The mixture A₂B₂ in a three-dimensional trap, with Gaussian forces

Two bosons A of mass 4 and two bosons B of mass 1 move in ℝ³, each with p²/2m + ½mx² (ħ = ω = 1). A pair at distance r has V = exp(−r²) for AA, V = 4 exp(−r²) for AB and V = 0 for BB. E is the ground-state energy.

Bounds, including those on the pairs' levels, are rounded outwards (lower ones down, upper ones up); a tiny safety margin can shift even round values. The gap and its percentage come from the printed numbers.

The total mass is 8 + 2 = 10. Post's identity makes H − 3/2 a sum of pair terms ½wp² + ½kr² + V, with k = mm′/10 and w = (m + m′)²/(10mm′). Bazley's projection certifies their levels.
pair | number | k | w | √(wk) | first order | level ≥
AA | 1 | 8/5 | 2/5 | 0.8000 | 1.2000 + 0.5443 | 1.7087
AB | 4 | 2/5 | 5/8 | 0.5000 | 0.7500 + 1.1852 | 1.3709
BB | 1 | 1/10 | 2/5 | 0.2000 | 0.3000 + 0 | 0.2999
So E ≥ 1.5 + 1.7087 + 4 × 1.3709 + 0.2999 = 8.9922.

The internal kinetic energy of A₂ and B₂ can be reshared, since any normalized mix of pᵢ − P/N, pⱼ − P′/N′ and two species' relative momentum is conjugate to r, with P and P′ their total momenta. A share s from N bosons of total mass M gives like pairs w = 4s/M, and n unlike pairs √w = Σ√(s(N − 1)²/Mn) + √((M + M′)²/10MM′n). A gives 0.83 (was 4/5) to AA and 0.17 (was 1/5) to AB; B gives 0.68 (was 4/5) to AB and 0.32 (was 1/5) to BB (0.26 s to optimize).
pair | w, rounded down | √(wk) | first order | level ≥
AA | 0.83 × 1/2 ≥ 0.41500 | 0.81486 | 1.2223 + 0.5393 | 1.7265
AB | [√(0.17 × 1/32) + √(0.68 × 1/8) + √(5/32)]² ≥ 0.57717 | 0.48049 | 0.7207 + 1.2248 | 1.3496
BB | 0.32 × 2 ≥ 0.64000 | 0.25298 | 0.3795 + 0 | 0.3794
Now E ≥ 1.5 + 1.7265 + 4 × 1.3496 + 0.3794 = 9.0043.

From above take exp(−½Σar²), with a = 1.3 for AA, 0.16 for AB and 0.13 for BB. A pair has ⟨r²⟩ = (3/2)R and ⟨exp(−r²)⟩ = (1 + R)^(−3/2), where R is its resistance in a network of conductances a. Modes within A have stiffness 2 × 1.3 + 2 × 0.16 = 2.92 and within B have stiffness 2 × 0.16 + 2 × 0.13 = 0.58. Energies are rounded up.
pair | R | (3/4)a(1/m + 1/m′) | (3/4)kR | ⟨V⟩ | all such pairs
AA | 2/2.92 ≈ 0.68493 | 0.4875 | 0.8220 | 0.4573 | 1.7668
AB | (1/2)/2.92 + (1/2)/0.58 + 1/0.6400 ≈ 2.5958 | 0.1500 | 0.7788 | 0.5867 | 6.0620
BB | 2/0.58 ≈ 3.4483 | 0.1950 | 0.2587 | 0 | 0.4537
With the centre of mass, E ≤ 9.7825.

So 9.0043 ≤ E ≤ 9.7825. The gap 0.7782 is 28% of the trial state's Σ|⟨V⟩| = 2.80, and resharing gained little. Gaussians of the unrounded widths overshoot the reshared levels by totals of 0.0072 for AA, 0.7307 for AB and 0.0185 for BB, leaving 0.0218 for the trial state's extra kinetic energy and rounding.

Changing only AB gives:
V for AB | A's share to AB | Post | reshared | upper
−4 exp(−r²) | 0.826 | −1.051 | −0.444 | −0.344
2 exp(−r²) | 0.16 | 8.176 | 8.192 | 8.424
8 exp(−r²) | 0.21 | 9.815 | 9.820 | 11.756